Raising a lower bound with T1 and T2 operators, a few at a time: 5 electrons in 5 orbitals of the methyleneamidogen radical with its C–N bond stretched to 2.15 Å

The methyleneamidogen radical (CH₂N, SMILES C=[N]), with its C–N bond stretched from 1.21 to 2.15 Å. It lies in the yz plane. We keep 5 electrons in 5 localized ROHF/6-31G orbitals of the doublet, and freeze the other 10. Filled in the mean field: 1 = σ(C–N), 2 = px(N). Half filled: 3 = py(N). Empty: 4 = px(C), 5 = σ*(C–N).

Let a_p and b_p remove an up and a down electron from orbital p, and E_pq = a_p†a_q + b_p†b_q. Then H = Σ h_pq E_pq + ½ Σ (pq|rs) (E_pq E_rs − δ_qr E_ps) is defined by these rounded integrals, with h_pq = h_qp and (pq|rs) = (qp|rs) = (rs|pq). Any others are set to zero. That can drop small repulsion integrals, apart from their mean field, which we add to h. With that and the rounding, this H is only a model of the active space. Energies are in millihartree.
h11 = −2097, h22 = −2221, h33 = −2265, h44 = −1621, h55 = −2226, h15 = 207, h24 = 108
(11|11) = 606, (11|22) = 331, (11|33) = 327, (11|44) = 506, (11|55) = 407, (22|22) = 632, (22|33) = 594, (22|44) = 258, (22|55) = 578, (33|33) = 690, (33|44) = 246, (33|55) = 602, (44|44) = 588, (44|55) = 311, (55|55) = 662
(12|12) = 9, (13|13) = 6, (14|14) = 60, (15|15) = 89, (23|23) = 33, (24|24) = 27, (25|25) = 30, (34|34) = 2, (35|35) = 33, (45|45) = 11
(11|15) = 92, (11|24) = 30, (22|15) = −102, (22|24) = −81, (33|15) = −112, (33|24) = −76, (44|15) = 102, (44|24) = 54, (55|15) = −98, (55|24) = −61
(12|14) = 14, (12|25) = −11, (12|45) = 7, (13|35) = −12, (14|25) = 3, (14|45) = 23, (15|24) = 39, (23|34) = −7, (25|45) = −5

E₀ is the lowest energy of this finite-basis H for 5 electrons with total spin 1/2. ⟨H⟩ is linear in the moments γ_pq = ⟨E_pq⟩ and Γ(pq|rs) = ⟨E_pq E_rs⟩ − δ_qr γ_ps, the spin-free one- and two-electron reduced density matrices (RDMs). As H is real, we can take the state to be real, with γ_pq = γ_qp and Γ(pq|rs) = Γ(rs|pq) = Γ(qp|sr). Minimizing ⟨H⟩ over all values of the moments that meet a chosen set of necessary conditions is a semidefinite program, and gives a lower bound (the variational 2-RDM method, or bootstrap).

Our operators are the excitations E_pq, the triplet excitations M_pq = √6 b_p†a_q, the singlet pairs S_pq = b_q a_p + b_p a_q, the triplet pairs T_pq = √6 a_q a_p, the hole pairs S† and T†, and c_p = √2 a_p and c†. The square roots only clear fractions. Averaging a state over all directions of its spin leaves γ and Γ unchanged, so we always do so, for trial states too. Then γ and Γ determine the averages of our operators' products, through ⟨a_p†a_q⟩ = γ_pq/2, ⟨a_p†b_r†b_s a_q⟩ = [2Γ(pq|rs) + Γ(ps|rq)]/6 and ⟨a_p†a_r†a_s a_q⟩ = [Γ(pq|rs) − Γ(ps|rq)]/6, and the same with a and b exchanged.

The N-representability conditions that we impose are:
- Sum rules, two for the number of electrons and one for the total spin: Σ γ_pp = 5, Σ_r Γ(pq|rr) = 4γ_pq and Σ Γ(pq|qp) = −4.
- The square O†O has ⟨O†O⟩ ≥ 0 for every real combination O of the operators in a chosen basis, so that their moment matrix ⟨A†B⟩ is positive semidefinite. It has a block for each type of operator, and the constant 1 counts as type E. Complete blocks give the P (S, T), Q (S†, T†) and G (E, M) conditions.

For a cubic operator O, the three-body terms cancel in the anticommutator {O†, O} = O†O + OO†, which we take as its square. So ⟨{O†, O}⟩ ≥ 0 is one more condition on the same moments (Erdahl). Cubic operators in the basis get blocks of their own, with entries ⟨{A†, B}⟩. The blocks Ec and Ma hold the products E_pq c_r (spin 1/2) and M_pq a_r (spin 3/2), and if complete they give the T2 condition. Sc and Ta hold S_pq c_r (spin 1/2) and T_pq a_r (spin 3/2), and give T1. Not all are independent, as S_pq c_r + S_qr c_p + S_rp c_q = 0.

This H is small enough to diagonalize, so we do that first. To make a trial state, we take the main kets of the exact lowest state, and optimize and round their amplitudes. This trial state, which we don't normalize, gives an upper bound. In its kets, pq creates the singlet pair a_p†b_q† + a_q†b_p†, pp creates a_p†b_p†, and a lone p creates a_p†.
ψ = 100|11 24 3⟩ − 88|15 24 3⟩ + 81|11 22 3⟩ + 49|11 23 4⟩ − 32|15 22 3⟩ − 32|15 23 4⟩ − 30|14 25 3⟩ − 20|11 44 3⟩ − 18|24 35 1⟩ + 15|34 55 2⟩ − 13|22 35 1⟩ + 12|15 44 3⟩ − 10|22 55 3⟩ + 7|23 55 4⟩ + 7|44 55 3⟩ − 6|11 55 3⟩ + 5|35 44 1⟩ − 4|14 23 5⟩ − 4|22 44 3⟩
Its energy is U ≈ −6681.223. The orbitals hold 1.54, 1.19, 1.00, 0.81 and 0.47 electrons, each rounded separately. By the gap we mean U minus the lower bound, and by a gain or loss a rise or fall of the lower bound. We also use E₀ to judge our progress and decide when to stop.

We start with every linear and quadratic operator in the basis. The bound is then −6696.23.

At each step we look for single operators or small groups that would rule out the current minimizer, and shortlist them, mainly by cheap estimates that use ψ. We try each candidate by solving again, and keep the one that raises the bound most per operator. Those that we show or work through are picked afterwards: the winner, and a sample that favours large gains and violations. Choices are made before rounding, and ties or very near ties are broken arbitrarily. Gains, losses and computed bounds follow from the rounded gaps, so a very small gain or loss shows as zero. Moments, matrix entries, weights and other diagnostics are each rounded from unrounded values, so they can disagree in the last digits, or show as zero when small. Numbers are computed in floating point unless they are called proved. Proved bounds are rounded outwards, and the windows between them come from the printed numbers. By the minimizer we mean the optimal moments, taken near their analytic centre if they aren't unique.

If a square averages to −v at the minimizer, forcing it up to zero should raise the bound by about kv²/2, where k is its stiffness. A new operator often gains more than that, since it allows other squares too. One extra solve gives the stiffness of every square: 1/k = gᵀ(∇²Φ)⁻¹g, where g is the gradient of that average with respect to the independent moments, and Φ = −μ Σ log det is the interior-point solver's barrier, summed over the blocks and scalar inequalities, at the central path's point with μ = gap/200.

Step 1. The gap is 15.01. We try 23 candidates, and show 11.
(a) The minimizer has γ22 = 1.24 (1.19 in ψ) and Γ(22|55) = 0.45 (0.50 in ψ). For A = S25c1,
⟨{A†, A}⟩ = 4 − 2γ11 − 2γ22 − 2γ55 + Γ(11|22) + Γ(11|55) + 2Γ(22|55) + 2Γ(25|52) = −0.028
So O = A has ⟨{O†, O}⟩ = −0.028, against 0.064 in ψ.
Adding S25c1 would give the enlarged matrix the lowest eigenvalue −0.028, whose eigenvector's square has stiffness 160, which suggests a gain of 0.06. It gains 0.05.
(b) The minimizer has Γ(11|55) = 0.39 (0.44 in ψ) and Γ(11|33) = 1.58 (1.54 in ψ). For A = E35c1,
⟨{A†, A}⟩ = 2γ33 − Γ(11|33) + Γ(11|55) + 2Γ(35|53) = −0.067
So O = A has ⟨{O†, O}⟩ = −0.067, against 0.041 in ψ.
Adding E35c1 would give eigenvalue −0.067 and stiffness 460, so we expect 1.0. It gains 0.67.
Gains from other candidates: E13c3 → 0.02; M11a4 and M54a5 → 0.67; S13c5 and S15c3 → 1.18; S13c5 and S35c1 → 1.18; S14c5 → 0.21; S15c3 and S35c1 → 1.18; S35c1 → 0.66; S55c1 → 0.05; T14a5 → 0.54.
We keep E35c1, which takes two electrons from σ(C–N) and σ*(C–N) and puts one into py(N).

The dual solution is a certificate: it writes ⟨H⟩ as the bound plus nonnegative terms, such as weighted squares. A term's slack is its value in ψ, so the slacks add up to the gap and show where the bound, or ψ, falls short. In a tight certificate, an operator's square can therefore have a large weight only if the operator nearly annihilates ψ. A certificate's split into squares isn't unique, so squares that we quote in different places can come from different splits.

Step 2. The gap is 14.34. We try 39 candidates, and show 7.
Terms with most slack, taking at most one from each block: the square of M15 − 0.66 M11 + 0.46 M55 − 0.46 M42 + … with weight 7.6 has 3.2; the square of E44 + 0.93 E11 + 0.65 E15 − 2.07 + … with weight 252 has 1.6.
The off-diagonal moments that lower the minimizer's energy most, relative to ψ, are Γ(15|24) = −0.48 (−0.33 in ψ; coefficient 78 in ⟨H⟩), Γ(24|33) = 0.38 (0.32 in ψ; coefficient −152 in ⟨H⟩) and Γ(15|22) = −0.552 (−0.587 in ψ; coefficient −204 in ⟨H⟩).
The minimizer has Γ(11|44) = 1.06 (1.19 in ψ) and γ11 = 1.57 (1.54 in ψ). For A = T14a5,
⟨{A†, A}⟩ = 6 − 3γ11 − 3γ44 − 3γ55 + Γ(11|44) + Γ(11|55) − Γ(14|41) − Γ(15|51) + Γ(44|55) − Γ(45|54) = −0.07
So O = A has ⟨{O†, O}⟩ = −0.070, against 0.063 in ψ.
Adding T14a5 would give eigenvalue −0.075 and stiffness 96, so we expect 0.27. It gains 0.45.
Other candidates:
add | lowest eigenvector of the enlarged matrix | eigenvalue −v | eigenvector's square in ψ | k | kv²/2 | gain
E31c1 | E35c1 + 0.1 E31c1 | −0.0067 | 0.027 | 1200 | 0.03 | 0.07
M11a5, M22a5, M24a5, M31a3, M44a5 | 0.9 M11a5 − 0.3 M44a5 + 0.2 M24a5 + 0.2 M31a3 + … | −0.22 | 0.11 | 180 | 4.4 | 3.58
M41a5 | M41a5 | −0.087 | 0.071 | 150 | 0.57 | 0.48
S11c4, S12c5, S25c1 | 0.9 S25c1 − 0.3 S12c5 − 0.1 S11c4 | −0.13 | 0.024 | 89 | 0.75 | 0.77
S25c1 | S25c1 | −0.035 | 0.064 | 150 | 0.09 | 0.09
S33c5 | S33c5 | −0.10 | 0 | 36 | 0.18 | 0.16
We keep M11a5, M22a5, M24a5, M31a3 and M44a5. The new certificate has M22a5 in the square of M11a5 + 0.33 M24a5 − 0.32 M44a5 + 0.21 M22a5 + …, with weight 21, and its cross terms with M22a5 supply 5.4 of the coefficient 27 of Γ(24|42) in ⟨H⟩.

Step 3. The gap is 10.76. We try 37 candidates, and show 8.
(a) The minimizer has Γ(45|54) = 0.18 (0.11 in ψ; coefficient 11 in ⟨H⟩) and Γ(11|44) = 1.13 (1.19 in ψ). For A = T14a5,
⟨{A†, A}⟩ = 6 − 3γ11 − 3γ44 − 3γ55 + Γ(11|44) + Γ(11|55) − Γ(14|41) − Γ(15|51) + Γ(44|55) − Γ(45|54) = −0.10
So O = A has ⟨{O†, O}⟩ = −0.10, against 0.063 in ψ.
Adding T14a5 would give eigenvalue −0.10 and stiffness 86, so we expect 0.43. It gains 0.27.
(b) The minimizer has Γ(13|31) = −0.64 (−0.48 in ψ; coefficient 6 in ⟨H⟩) and Γ(33|55) = 0.447 (0.466 in ψ). For A = S35c1 and B = S15c3,
⟨{A†, A}⟩ = 4 − 2γ11 − 2γ33 − 2γ55 + Γ(11|33) + Γ(11|55) + 2Γ(33|55) + 2Γ(35|53) = 0.00
⟨{A†, B}⟩ = −2 + γ11 + γ33 + γ55 − Γ(11|55) + Γ(13|31) − Γ(15|51) − Γ(33|55) − Γ(35|53) = −0.36, ⟨{B†, B}⟩ = 4 − 2γ11 − 2γ33 − 2γ55 + Γ(11|33) + 2Γ(11|55) + 2Γ(15|51) + Γ(33|55) = 1.41
So O = A + 0.2B has ⟨{O†, O}⟩ = −0.088, against 0.018 in ψ.
Adding S15c3 and S35c1 would give eigenvalue −0.090 and stiffness 220, so we expect 0.89. They gain 1.18, and separately they gain 0.00 and 0.02.
(c) The minimizer has Γ(13|31) = −0.64 (−0.48 in ψ; coefficient 6 in ⟨H⟩), γ33 = 1.000, Γ(11|33) = 1.55, Γ(11|55) = 0.41, Γ(15|51) = 0.30, Γ(33|55) = 0.45 and Γ(35|53) = −0.428. For O = E35c1 − 0.4 E31c5,
⟨{O†, O}⟩ = [2γ33 − Γ(11|33) + Γ(11|55) + 2Γ(35|53)] + 0.16[2γ33 + Γ(11|55) + 2Γ(13|31) − Γ(33|55)] − 0.8[Γ(15|51) − γ33 − Γ(13|31) − Γ(35|53)] = 0.004 + 0.109 − 0.294 = −0.181, against 0.082 in ψ.
Adding E31c5 would give eigenvalue −0.16 and stiffness 48, so we expect 0.61. It gains 1.13.
Gains from other candidates: E34c2 → 0.06; E35c5 → 0.44; M33a5 → 0.09; M41a4 → 0.18; M41a5 → 0.24.
We keep E31c5, which takes two electrons from σ(C–N) and σ*(C–N) and puts one into py(N). The new certificate has E31c5 in the square of E35c1 − 0.21 E31c5, with weight 13, and its cross terms with E31c5 supply 5.7 of the coefficient 6 of Γ(13|31) in ⟨H⟩.

Step 4. The gap is 9.63. We try 49 candidates, and show 7.
Slack in each block or other part of the certificate, leaving out any that rounds to zero: E 4.1, M 0.7, S 0.7, S† 0.9, Ec 0.3, Ma 2.9.
Terms with most slack: the square of M11a5 + 0.34 M24a5 − 0.33 M44a5 + 0.22 M31a3 + … with weight 21 has 2.8; the square of E41 + 0.96 E45 + 0.88 E25 + 0.64 E21 + … with weight 11 has 1.7; the square of M15 − 0.33 M42 − 0.17 M24 − 0.13 M22 + … with weight 4.3 has 0.6.
Gains from some candidates: E21c5, E25c1 and E45c5 → 0.51; E31c1 → 0.18; M11a4, M14a5 and M54a5 → 0.21; M11a4 and M54a5 → 0.18; M41a5 → 0.17; S44c1, S44c5 and S45c2 → 0.40; T14a5 → 0.20.
A larger group can help where its members can't. So when progress is slow, we may also add many of a block's operators at once, and repeatedly drop those that the certificate needs least. Of the groups along the way that are small enough for one step (never over 14) and keep over 15% of the gain that the pruning starts with, we take the one that gains most per operator. Blocks that are hardly violated or lack fewer than four operators are left out. A dash means that the operators added gain too little to be worth pruning, or that pruning left no such group. In block Ec the pruning starts from only 64 of the missing operators.
block | lowest eigenvalue if complete | missing operators | gain from all | group left by pruning | its gain | per operator
Ec | −0.14 | 123 | 6.74 | E11c2, E11c4, E12c1, E12c5, E22c4, E33c4, E42c2, E42c4, E44c4, E51c4, E52c1, E52c5, E54c1, E55c2 | 1.21 | 0.086
Ma | −0.23 | 45 | 2.44 | M11a3, M13a5, M22a3, M23a4, M42a3, M43a4, M51a3, M53a5 | 1.89 | 0.24
Sc | −0.20 | 50 | 5.20 | S12c4, S22c1, S22c5, S33c2, S33c5 | 0.85 | 0.17
Ta | −0.12 | 10 | 0.21 | – | – | –
We keep M11a3, M13a5, M22a3, M23a4, M42a3, M43a4, M51a3 and M53a5.

Step 5. The gap is 7.74. We try 38 candidates, and show 6.
Gains from some candidates: E31c1 → 0.23; E32c4 → 0.05; M21a2 and M51a5 → 0.23; M31a5 → 0.07; S22c4 and S44c2 → 0.25; S33c5 → 0.26.
We again add many operators at once and prune them. In block Ec the pruning starts from only 64 of the missing operators.
block | lowest eigenvalue if complete | missing operators | gain from all | group left by pruning | its gain | per operator
Ec | −0.12 | 123 | 4.87 | E11c4, E12c1, E12c5, E14c1, E21c5, E22c4, E32c3, E44c4, E51c4, E52c1, E54c1, E54c5, E55c2, E55c4 | 0.80 | 0.057
Ma | −0.042 | 37 | 0.55 | – | – | –
Sc | −0.20 | 50 | 4.91 | S12c4, S13c5, S33c5, S35c1, S44c1, S55c1 | 1.11 | 0.19
Ta | −0.0077 | 10 | 0.00 | – | – | –
We keep S33c5, which takes three electrons from py(N) and σ*(C–N).

Step 6. The gap is 7.48. We try 60 candidates, and show 5.
Gains from some candidates: E32c4 → 0.06; E35c5 → 0.13; M41a4 and M51a5 → 0.28; S25c4, S44c1 and S55c1 → 0.49; S55c1 → 0.11.
We again add many operators at once and prune them. In block Ec the pruning starts from only 64 of the missing operators.
block | lowest eigenvalue if complete | missing operators | gain from all | group left by pruning | its gain | per operator
Ec | −0.11 | 123 | 4.62 | E11c2, E12c1, E14c1, E15c2, E22c4, E25c1, E32c3, E44c2, E45c1, E52c1, E54c1, E54c5, E55c2 | 0.47 | 0.036
Ma | −0.050 | 37 | 0.58 | M41a4, M51a5 | 0.28 | 0.14
Sc | −0.19 | 49 | 4.65 | S12c4, S13c5, S22c1, S22c5, S35c1, S44c1, S55c1 | 1.20 | 0.17
We keep S12c4, S13c5, S22c1, S22c5, S35c1, S44c1 and S55c1.

Step 7. The gap is 6.28. We try 41 candidates, and show 11.
Terms with most slack: the square of M11a5 + 0.25 M24a5 + 0.23 M22a5 − 0.22 M44a5 + … with weight 8.4 has 1.0; the square of S45 + 0.95 S14 − 0.47 S25 + 0.11 S12 with weight 26 has 0.7; the square of E14 + 0.79 E12 + 0.73 E45 + 0.65 E41 + … with weight 10 has 0.5.
(a) The minimizer has γ22 = 1.204 (1.187 in ψ) and Γ(13|31) = −0.52 (−0.48 in ψ; coefficient 6 in ⟨H⟩). For A = S23c4, B = S35c1 and C = S13c5,
⟨{A†, A}⟩ = 4 − 2γ22 − 2γ33 − 2γ44 + 2Γ(22|33) + Γ(22|44) + 2Γ(23|32) + Γ(33|44) = −0.001
⟨{A†, B}⟩ = Γ(14|52) = −0.004, ⟨{B†, B}⟩ = 4 − 2γ11 − 2γ33 − 2γ55 + Γ(11|33) + Γ(11|55) + 2Γ(33|55) + 2Γ(35|53) = 0.049
⟨{A†, C}⟩ = Γ(12|54) = −0.085, ⟨{B†, C}⟩ = −2 + γ11 + γ33 + γ55 − Γ(11|33) − Γ(13|31) + Γ(15|51) − Γ(33|55) − Γ(35|53) = 0.213, ⟨{C†, C}⟩ = 4 − 2γ11 − 2γ33 − 2γ55 + 2Γ(11|33) + Γ(11|55) + 2Γ(13|31) + Γ(33|55) = 0.92
So O = A − 0.7B + 0.3C has ⟨{O†, O}⟩ = −0.029, against 0.031 in ψ.
Adding S23c4 would give eigenvalue −0.020 and stiffness 400, so we expect 0.08. It gains 0.09.
(b) The minimizer has Γ(11|44) = 1.161 (1.193 in ψ) and γ22 = 1.204 (1.187 in ψ). For A = S44c1, B = S22c5, C = S12c4 and D = S44c5,
⟨{A†, A}⟩ = 8 − 4γ11 − 8γ44 + 4Γ(11|44) + 4Γ(44|44) = 0.265
⟨{A†, B}⟩ = 0, ⟨{B†, B}⟩ = 8 − 8γ22 − 4γ55 + 4Γ(22|22) + 4Γ(22|55) = 0.284
⟨{A†, C}⟩ = 2γ24 − 2Γ(11|24) − 2Γ(12|41) − 2Γ(24|44) = 0.547, ⟨{B†, C}⟩ = 2Γ(12|45) = −0.216, ⟨{C†, C}⟩ = 4 − 2γ11 − 2γ22 − 2γ44 + 2Γ(11|22) + Γ(11|44) + 2Γ(12|21) + Γ(22|44) = 1.36
⟨{A†, D}⟩ = −4γ15 + 4Γ(15|44) = 0.335, ⟨{B†, D}⟩ = 4Γ(24|24) = −0.524, ⟨{C†, D}⟩ = −2Γ(14|25) − 2Γ(15|24) = 0.73, ⟨{D†, D}⟩ = 8 − 8γ44 − 4γ55 + 4Γ(44|44) + 4Γ(44|55) = 1.68
So O = A − 0.7B − 0.4C − 0.3D has ⟨{O†, O}⟩ = −0.031, against 0.047 in ψ.
Adding S44c5 would give eigenvalue −0.031 and stiffness 340, so we expect 0.16. It gains 0.29.
Gains from other candidates: E32c4 → 0.07; E35c5 → 0.00; M32a4 → 0.03; M33a5 → 0.04; M33a5 and M41a4 → 0.14; S24c5 → 0.23; S25c4 → 0.23; S33c1 → 0.08; S55c3 → 0.05.
We keep S44c5, which takes three electrons from px(C) and σ*(C–N).

Step 8. The gap is 5.99. We try 57 candidates.
Off the diagonal, the energy is lowered most by Γ(24|33) = 0.345 (0.321 in ψ; coefficient −152 in ⟨H⟩), Γ(15|15) = −0.192 (−0.159 in ψ; coefficient 89 in ⟨H⟩), Γ(15|22) = −0.574 (−0.587 in ψ; coefficient −204 in ⟨H⟩) and Γ(15|55) = 0.098 (0.088 in ψ; coefficient −196 in ⟨H⟩).
As a check, we then solve for each operator not yet in block Sc, with these gains: S11c2 → 0.00; S11c3 → 0.03; S11c4 → 0.00; S11c5 → 0.07; S12c3 → 0.00; S12c5 → 0.00; S13c2 → 0.00; S13c4 → 0.00; S14c2 → 0.01; S14c3 → 0.00; S14c5 → 0.00; S15c2 → 0.00; S15c3 → 0.00; S15c4 → 0.00; S22c3 → 0.01; S22c4 → 0.00; S23c1 → 0.00; S23c4 → 0.10; S23c5 → 0.00; S24c1 → 0.01; S24c3 → 0.03; S24c5 → 0.18; S25c1 → 0.00; S25c3 → 0.00; S25c4 → 0.10; S33c1 → 0.09; S33c2 → 0.00; S33c4 → 0.00; S34c1 → 0.00; S34c2 → 0.05; S34c5 → 0.00; S35c2 → 0.00; S35c4 → 0.00; S44c2 → 0.00; S44c3 → 0.00; S45c1 → 0.00; S45c2 → 0.12; S45c3 → 0.00; S55c2 → 0.00; S55c3 → 0.04; S55c4 → 0.00.
The best of these is also the best of our candidates. We keep S24c5, which takes three electrons from px(N), px(C) and σ*(C–N). To see why S44c5 and S24c5 go together, note that (S44c5)†|11 22 3⟩ = −(S24c5)†|11 24 3⟩. These kets have amplitudes 81 and 100 in ψ, so they cancel in the adjoint of S44c5 + 0.81 S24c5. Its square averages to 0.32 in ψ, against 1.5 for S44c5 alone. The new certificate has S24c5 in the square of S33c5 + 0.93 S55c1 + 0.72 S44c1 − 0.55 S44c5 − 0.47 S24c5 + …, with weight 3.0, and its cross terms with S24c5 supply 5.2 of the coefficient 14 of Γ(12|54) in ⟨H⟩.

Step 9. The gap is 5.81. We try 37 candidates, and show 12.
(a) The minimizer has Γ(12|45) = −0.10 (−0.06 in ψ; coefficient 14 in ⟨H⟩) and γ44 = 0.801 (0.812 in ψ). For A = E41c5, B = E21c1 and C = E45c1,
⟨{A†, A}⟩ = 2γ44 + Γ(11|55) + 2Γ(14|41) − Γ(44|55) = 0.01
⟨{A†, B}⟩ = −Γ(12|45) − Γ(15|42) = 0.12, ⟨{B†, B}⟩ = γ22 + Γ(11|11) − Γ(11|22) = 0.41
⟨{A†, C}⟩ = −γ44 − Γ(14|41) + Γ(15|51) − Γ(45|54) = 0.21, ⟨{B†, C}⟩ = Γ(12|45) = −0.10, ⟨{C†, C}⟩ = 2γ44 − Γ(11|44) + Γ(11|55) + 2Γ(45|54) = 1.01
So O = A − 0.3B − 0.2C has ⟨{O†, O}⟩ = −0.081, against 0.015 in ψ.
Adding E21c1, E41c5 and E45c1 would give eigenvalue −0.071 and stiffness 170, so we expect 0.43. They gain 0.36, though none of them helps alone.
(b) The minimizer has Γ(12|45) = −0.10 (−0.06 in ψ; coefficient 14 in ⟨H⟩) and γ22 = 1.202 (1.187 in ψ). For A = S22c5, B = S14c2, C = S12c4 and D = S44c5,
⟨{A†, A}⟩ = 8 − 8γ22 − 4γ55 + 4Γ(22|22) + 4Γ(22|55) = 0.305
⟨{A†, B}⟩ = −2Γ(12|45) − 2Γ(15|42) = 0.235, ⟨{B†, B}⟩ = 4 − 2γ11 − 2γ22 − 2γ44 + Γ(11|22) + 2Γ(11|44) + 2Γ(14|41) + Γ(22|44) = 0.351
⟨{A†, C}⟩ = 2Γ(12|45) = −0.207, ⟨{B†, C}⟩ = −2 + γ11 + γ22 + γ44 − Γ(11|22) − Γ(11|44) − Γ(12|21) − Γ(14|41) + Γ(24|42) = 0.278, ⟨{C†, C}⟩ = 4 − 2γ11 − 2γ22 − 2γ44 + 2Γ(11|22) + Γ(11|44) + 2Γ(12|21) + Γ(22|44) = 1.36
⟨{A†, D}⟩ = 4Γ(24|24) = −0.525, ⟨{B†, D}⟩ = 2Γ(14|25) = −0.048, ⟨{C†, D}⟩ = −2Γ(14|25) − 2Γ(15|24) = 0.72, ⟨{D†, D}⟩ = 8 − 8γ44 − 4γ55 + 4Γ(44|44) + 4Γ(44|55) = 1.62
So O = A − 0.7B + 0.2C + 0.2D has ⟨{O†, O}⟩ = −0.032, against 0.036 in ψ.
Adding S14c2 would give eigenvalue −0.030 and stiffness 240, so we expect 0.11. It gains 0.17.
Gains from other candidates: M12a4 → 0.01; M21a2 and M33a5 → 0.13; M42a5 → 0.01; S11c5 → 0.11; S12c5, S25c1 and S45c1 → 0.19; S23c4 → 0.18; S24c1 → 0.17; S25c4 → 0.08; S33c1 → 0.02; S45c2 → 0.08.
We keep S23c4, which takes three electrons from px(N), py(N) and px(C).

Step 10. The gap is 5.63. We try 38 candidates, and show 8.
Slack by part: E 1.2, S 1.2, S† 0.6, Ma 2.1, Sc 0.5.
(a) The minimizer has Γ(12|45) = −0.10 (−0.06 in ψ; coefficient 14 in ⟨H⟩) and γ22 = 1.199 (1.187 in ψ). For A = S22c5, B = S14c2, C = S12c4 and D = S44c5,
⟨{A†, A}⟩ = 8 − 8γ22 − 4γ55 + 4Γ(22|22) + 4Γ(22|55) = 0.295
⟨{A†, B}⟩ = −2Γ(12|45) − 2Γ(15|42) = 0.2262, ⟨{B†, B}⟩ = 4 − 2γ11 − 2γ22 − 2γ44 + Γ(11|22) + 2Γ(11|44) + 2Γ(14|41) + Γ(22|44) = 0.359
⟨{A†, C}⟩ = 2Γ(12|45) = −0.192, ⟨{B†, C}⟩ = −2 + γ11 + γ22 + γ44 − Γ(11|22) − Γ(11|44) − Γ(12|21) − Γ(14|41) + Γ(24|42) = 0.269, ⟨{C†, C}⟩ = 4 − 2γ11 − 2γ22 − 2γ44 + 2Γ(11|22) + Γ(11|44) + 2Γ(12|21) + Γ(22|44) = 1.34
⟨{A†, D}⟩ = 4Γ(24|24) = −0.513, ⟨{B†, D}⟩ = 2Γ(14|25) = −0.041, ⟨{C†, D}⟩ = −2Γ(14|25) − 2Γ(15|24) = 0.73, ⟨{D†, D}⟩ = 8 − 8γ44 − 4γ55 + 4Γ(44|44) + 4Γ(44|55) = 1.59
So O = A − 0.7B + 0.2C + 0.2D has ⟨{O†, O}⟩ = −0.016, against 0.036 in ψ.
Adding S14c2 would give eigenvalue −0.028 and stiffness 290, so we expect 0.11. It gains 0.17.
(b) The minimizer has Γ(11|55) = 0.424 (0.443 in ψ). For A = S11c5, B = S22c5 and C = S24c5,
⟨{A†, A}⟩ = 8 − 8γ11 − 4γ55 + 4Γ(11|11) + 4Γ(11|55) = −0.010
⟨{A†, B}⟩ = 4Γ(12|12) = 0.037, ⟨{B†, B}⟩ = 8 − 8γ22 − 4γ55 + 4Γ(22|22) + 4Γ(22|55) = 0.29
⟨{A†, C}⟩ = 4Γ(12|14) = 0.01, ⟨{B†, C}⟩ = −4γ24 + 4Γ(22|24) + 2Γ(24|55) = 0.72, ⟨{C†, C}⟩ = 4 − 2γ22 − 2γ44 − 2γ55 + 2Γ(22|44) + Γ(22|55) + 2Γ(24|42) + Γ(44|55) = 2.23
So O = A − 0.4B + 0.1C has ⟨{O†, O}⟩ = −0.027, against 0.012 in ψ.
Adding S11c5 would give eigenvalue −0.033 and stiffness 170, so we expect 0.09. It gains 0.15.
Gains from other candidates: E21c1, E41c5 and E45c1 → 0.26; M21a2 and M33a5 → 0.13; S22c3, S34c2 and S44c3 → 0.38; S24c1 → 0.17; S34c2 → 0.02; S44c2 → 0.00.
We keep S14c2, which takes three electrons from σ(C–N), px(N) and px(C). The new certificate has S14c2 in the square of S22c5 − 0.96 S14c2 + 0.95 S44c5 − 0.94 S44c1 − 0.04 S22c1 + …, with weight 2.5, and its cross terms with S14c2 supply 8.7 of the coefficient 28 of Γ(12|41) in ⟨H⟩.

Step 11. The gap is 5.46. We try 51 candidates, and show 12.
(a) The minimizer has Γ(25|52) = −0.453 (−0.438 in ψ; coefficient 30 in ⟨H⟩) and Γ(11|55) = 0.426 (0.443 in ψ). For A = E25c1, B = E41c5 and C = E21c5,
⟨{A†, A}⟩ = 2γ22 − Γ(11|22) + Γ(11|55) + 2Γ(25|52) = 0.02
⟨{A†, B}⟩ = −γ24 − Γ(12|41) − Γ(25|54) = 0.007, ⟨{B†, B}⟩ = 2γ44 + Γ(11|55) + 2Γ(14|41) − Γ(44|55) = 0.02
⟨{A†, C}⟩ = −γ22 − Γ(12|21) + Γ(15|51) − Γ(25|52) = 0.20, ⟨{B†, C}⟩ = 2γ24 + 2Γ(12|41) − Γ(24|55) = −0.18, ⟨{C†, C}⟩ = 2γ22 + Γ(11|55) + 2Γ(12|21) − Γ(22|55) = 1.03
So O = A − 0.9B − 0.3C has ⟨{O†, O}⟩ = −0.10, against 0.036 in ψ.
Adding E21c5, E25c1 and E41c5 would give eigenvalue −0.054 and stiffness 170, so we expect 0.25. They gain 0.20, though none of them helps alone.
(b) The minimizer has Γ(11|55) = 0.426 (0.443 in ψ). For A = S11c5, B = S22c5 and C = S24c5,
⟨{A†, A}⟩ = 8 − 8γ11 − 4γ55 + 4Γ(11|11) + 4Γ(11|55) = −0.007
⟨{A†, B}⟩ = 4Γ(12|12) = 0.029, ⟨{B†, B}⟩ = 8 − 8γ22 − 4γ55 + 4Γ(22|22) + 4Γ(22|55) = 0.30
⟨{A†, C}⟩ = 4Γ(12|14) = 0.01, ⟨{B†, C}⟩ = −4γ24 + 4Γ(22|24) + 2Γ(24|55) = 0.73, ⟨{C†, C}⟩ = 4 − 2γ22 − 2γ44 − 2γ55 + 2Γ(22|44) + Γ(22|55) + 2Γ(24|42) + Γ(44|55) = 2.24
So O = A − 0.3B + 0.1C has ⟨{O†, O}⟩ = −0.017, against 0.012 in ψ.
Adding S11c5 would give eigenvalue −0.030 and stiffness 170, so we expect 0.08. It gains 0.11.
(c) The minimizer has Γ(25|52) = −0.453 (−0.438 in ψ; coefficient 30 in ⟨H⟩) and Γ(11|55) = 0.426 (0.443 in ψ). For A = S25c1 and B = S11c2,
⟨{A†, A}⟩ = 4 − 2γ11 − 2γ22 − 2γ55 + Γ(11|22) + Γ(11|55) + 2Γ(22|55) + 2Γ(25|52) = 0.018
⟨{A†, B}⟩ = 2γ15 − 2Γ(11|15) − 2Γ(12|25) − 2Γ(15|22) = 0.33, ⟨{B†, B}⟩ = 8 − 8γ11 − 4γ22 + 4Γ(11|11) + 4Γ(11|22) = 2.90
So O = A − 0.1B has ⟨{O†, O}⟩ = −0.019, against 0.026 in ψ.
Adding S11c2 and S25c1 would give eigenvalue −0.020 and stiffness 160, so we expect 0.03. They gain 0.02, though neither helps alone.
Gains from other candidates: E25c1 and E25c5 → 0.02; E31c1 → 0.01; M21a2 → 0.08; M21a2 and M33a5 → 0.15; S11c3 → 0.08; S12c5 and S25c1 → 0.02; S14c5, S25c1 and S45c1 → 0.27; S14c5, S45c1 and S55c2 → 0.48; S22c3, S34c2 and S44c3 → 0.28.
We keep S14c5, S45c1 and S55c2. The new certificate has S55c2 in the square of S14c5 − 0.16 S45c1 − 0.14 S55c2, with weight 14, and its cross terms with S55c2 supply 9.1 of the coefficient 14 of Γ(12|45) in ⟨H⟩.

At steps 1 and 8 we also tried adding many operators at once and pruning them, but got no better small group. With 30 operators added, the bound is −6686.20 and the gap is 4.98. We stop here to keep the program small.

To judge what completing one block would gain, we can add up kv²/2 over the negative eigenvectors that it would have at the last minimizer:
block | lowest eigenvalue | Σ kv²/2 | gain
Ec | −0.071 | 5.4 | 2.30
Ma | −0.045 | 0.32 | 0.23
Sc | −0.13 | 2.7 | 2.15
Ta | 0.024 | 0 | 0.00
Completing every cubic block would leave a gap of 2.525.

Call an orbital full if it holds over 1.5 electrons in ψ, empty if under 0.5, and otherwise half-full. This is what the bound loses when a whole class of operators is taken out of the basis, leaving aside the constant and any linear operators:
block | takes electrons from | puts them into | operators | loss
Ec | empty, full | half-full | 2 | 0.01
Ma | full, half-full | full | 1 | 1.76
Ma | empty, full | full | 1 | 0.04
Ma | empty, half-full | full | 1 | 1.73
Ma | half-full, half-full | half-full | 4 | 2.83
Ma | empty, half-full | half-full | 3 | 0.04
Ma | full, half-full | half-full | 1 | 0.04
Ma | full, half-full | empty | 1 | 1.72
Ma | empty, half-full | empty | 1 | 2.89
Sc | full, half-full, half-full | – | 4 | 1.49
Sc | empty, full, half-full | – | 4 | 1.20
Sc | empty, half-full, half-full | – | 4 | 1.38
Sc | half-full, half-full, half-full | – | 1 | 0.28
Sc | empty, empty, full | – | 1 | 1.17
Sc | empty, empty, half-full | – | 1 | 0.41

The sum-of-squares certificate for the conditions that we chose, rounded to rational numbers and verified in exact arithmetic, proves E₀ ≥ −6686.21. These are some of its main squares:
weight | operator | slack
226 | E44 + E11 + 0.73 E15 − 2.11 + … | 0.6
17 | M53a5 + 0.74 M43a4 − 0.66 M11a3 + 0.3 M13a5 + … | 1.2
16 | S55c1 + 0.29 S22c5 − 0.27 S44c1 + 0.25 S33c5 + … | 0.02
6.0 | M11a3 + 0.79 M22a3 − 0.7 M23a4 + 0.64 M42a3 + … | 0.5
4.7 | S44c1 − 0.8 S44c5 − 0.69 S22c5 − 0.64 S24c5 + … | 0.1
2.5 | M11a5 + 0.27 M24a5 − 0.23 M44a5 + 0.23 M31a3 + … | 0.3

With the trial state, we have proved −6686.21 ≤ E₀ ≤ −6681.22, a window of 4.99. Our earlier diagonalization gave E₀ ≈ −6681.27, so the lower bound is off by 4.94 and the upper by 0.05.